Free energy of the spin-½ XY ferromagnet on the simple cubic lattice with two types of bond at T = 6

The infinite simple cubic lattice has sites A and B in each cell (x,y,z). With a bare letter meaning cell 0, the bonds of type 1 are the translates of A–A(0,1,0), A–A(0,0,1), A–B and A–B(−1,0,0); those of type 2 are the translates of B–B(0,1,0) and B–B(0,0,1). Each site has Pauli matrices X, Y, Z, and H is the sum of −XᵢXⱼ − YᵢYⱼ over bonds of type 1 and −2 XᵢXⱼ − 2 YᵢYⱼ over bonds of type 2. Bound f = −T ln tr e^(−H/T) per site.

Bounds are rounded outwards (lower ones down, upper ones up). Gaps and their scale Δ come from the printed numbers, and Δ is rounded up.

Cover the lattice with copies of a tile of N sites. The product of their Gibbs states gives Nf ≤ −T ln tr e^(−H_tile/T) + ⟨cut bonds⟩ (Gibbs–Bogoliubov). For a lower bound, put bonds related by H's symmetries in one class, and divide each coupling in the tile by the share of its class that the tiles keep. H is then the mean of that tiling's symmetric images, and as f is concave in H, Nf is at least the scaled tile's free energy.

The tile 1 = A, 2 = B has these levels, with Sᶻ = ΣZᵢ/2.
Sᶻ = 0: on ↑↓, ↓↑, [0, −2; −2, 0] gives −2, 2
Sᶻ = ±1: 0
The trace is e^(1/3) + 2 + e^(−1/3) ≈ 4.1121, and the cut bonds average zero, so f ≤ −4.2418. It lacks a class of bond, and so gives no lower bound.

The tile 1 = A, 2 = B, 3 = A(0,0,1), 4 = B(0,0,1), repeated by (1,0,0), (0,1,0) and (0,0,2), has these levels.
Sᶻ = 0: on ↑↑↓↓, ↑↓↑↓, ↑↓↓↑, ↓↑↑↓, ↓↑↓↑, ↓↓↑↑, [0, 0, −4, −2, 0, 0; 0, 0, −2, −2, 0, 0; −4, −2, 0, 0, −2, −2; −2, −2, 0, 0, −2, −4; 0, 0, −2, −2, 0, 0; 0, 0, −2, −4, 0, 0] gives −2√13, −2, 0 (×2), 2, 2√13
Sᶻ = ±1: on ↑↑↑↓, ↑↑↓↑, ↑↓↑↑, ↓↑↑↑, [0, −2, −4, 0; −2, 0, 0, −2; −4, 0, 0, −2; 0, −2, −2, 0] gives −3 − √5, −3 + √5, 3 − √5, 3 + √5
Sᶻ = ±2: 0
The trace is e^(1.20) + 2e^(0.87) + e^(1/3) + 2e^(0.13) + 4 + … ≈ 19.394, so f ≤ −4.4474. Scaling 1–2, 3–4 by 2 and 1–3, 2–4 by 4 makes the trace e^(4.2164) + 2e^(2.943) + e^(4/3) + 2e^(1.057) + 4 + … ≈ 120.35, so f ≥ −7.1857.

These are the bounds from the tiles found to keep the most squared coupling, with times that leave out that search.
N | bonds kept | f ≥ | f ≤ | time
2 | 1 of 6 | – | −4.2418 | <0.01 s
4 | 4 of 12 | −7.1857 | −4.4474 | <0.01 s
6 | 7 of 18 | −6.5062 | −4.5120 | 0.01 s
8 | 12 of 24 | −6.0700 | −4.6575 | 0.05 s
12 | 20 of 36 | −5.8635 | −4.7242 | 3 s

Now order the sites by z, then y, then x, then letter. Give each a shield, a few earlier sites, and let h be its bonds to earlier sites. By strong subadditivity, f is at least the mean over sites of ⟨h⟩ − T[S(site and shield) − S(shield)]. Each term alone is at least −T ln λmax(R), where R is e^(−h/T) traced over the site.
A has the earlier neighbours B(−1,0,0), A(0,−1,0), A(0,0,−1), and R has eigenvalues 2.056 (×4), 2.171 (×2), 2.402 (×2). Its shield then grows by B(0,−1,0), B(0,0,−1), A(0,1,−1).
B has the earlier neighbours A, B(0,−1,0), B(0,0,−1), and R has eigenvalues 2.056 (×2), 2.357 (×2), 2.543 (×2), 3.216 (×2). Its shield then grows by B(0,1,−1), A(1,−1,0), A(1,0,−1).
So −3 ln(2.402 × 3.216) gives f ≥ −6.14. The Markov entropy decomposition instead minimizes that mean over density matrices that agree wherever their images under H's symmetries overlap, with shields grown to k sites. Its gap to the best tiling's f ≤ −4.7242 is given relative to Δ = 1.22, the most that the best lower bound lets f lie below −T ln 2.
k | unknown averages | f ≥ | gap/Δ | time
3 | 28 | −5.7888 | 87% | 0.2 s
4 | 118 | −5.4694 | 61% | 0.7 s
5 | 404 | −5.4309 | 58% | 3 s
6 | 1622 | −5.3721 | 53% | 35 s

These are some uncertified averages in the density matrices that attain those bounds, with a dash where none of them holds the sites.
average | k = 3 | k = 4 | k = 6
⟨XX⟩ on A, A(0,1,0) | 0.335 | 0.296 | 0.254
⟨XX⟩ on A, B | 0.355 | 0.302 | 0.277
⟨XX⟩ on B, B(0,1,0) | 0.410 | 0.403 | 0.397
⟨XX⟩ on A, B(0,−1,0) | 0.547 | 0.298 | 0.252
⟨XX⟩ on B(−1,0,0), B(0,−1,0) | – | 0.554 | 0.468
⟨XX⟩ on A(0,−1,0), A(0,0,−1) | 0.577 | 0.554 | 0.217
⟨XX⟩ on A(0,0,−1), B(0,−1,0) | – | 0.406 | 0.368
⟨XX⟩ on B, B(0,1,−1) | 0.558 | 0.344 | 0.336
⟨XX⟩ on B(0,−1,0), B(0,1,−1) | – | 0.497 | 0.457

With translations as the only lattice symmetry, k = 4 gives −5.5995. For comparison, the high-temperature series −T ln 2 − 6T⁻¹ + 2T⁻³ is no bound. It is set beside the bounds on f here.
T | k = 4 ≥ | tiles ≤ | series
24 | −16.913 | −16.777 | −16.885
12 | −8.906 | −8.602 | −8.817
6 | −5.470 | −4.724 | −5.150
3 | −4.631 | −3.155 | −4.005
3/2 | −4.650 | −2.744 | −4.447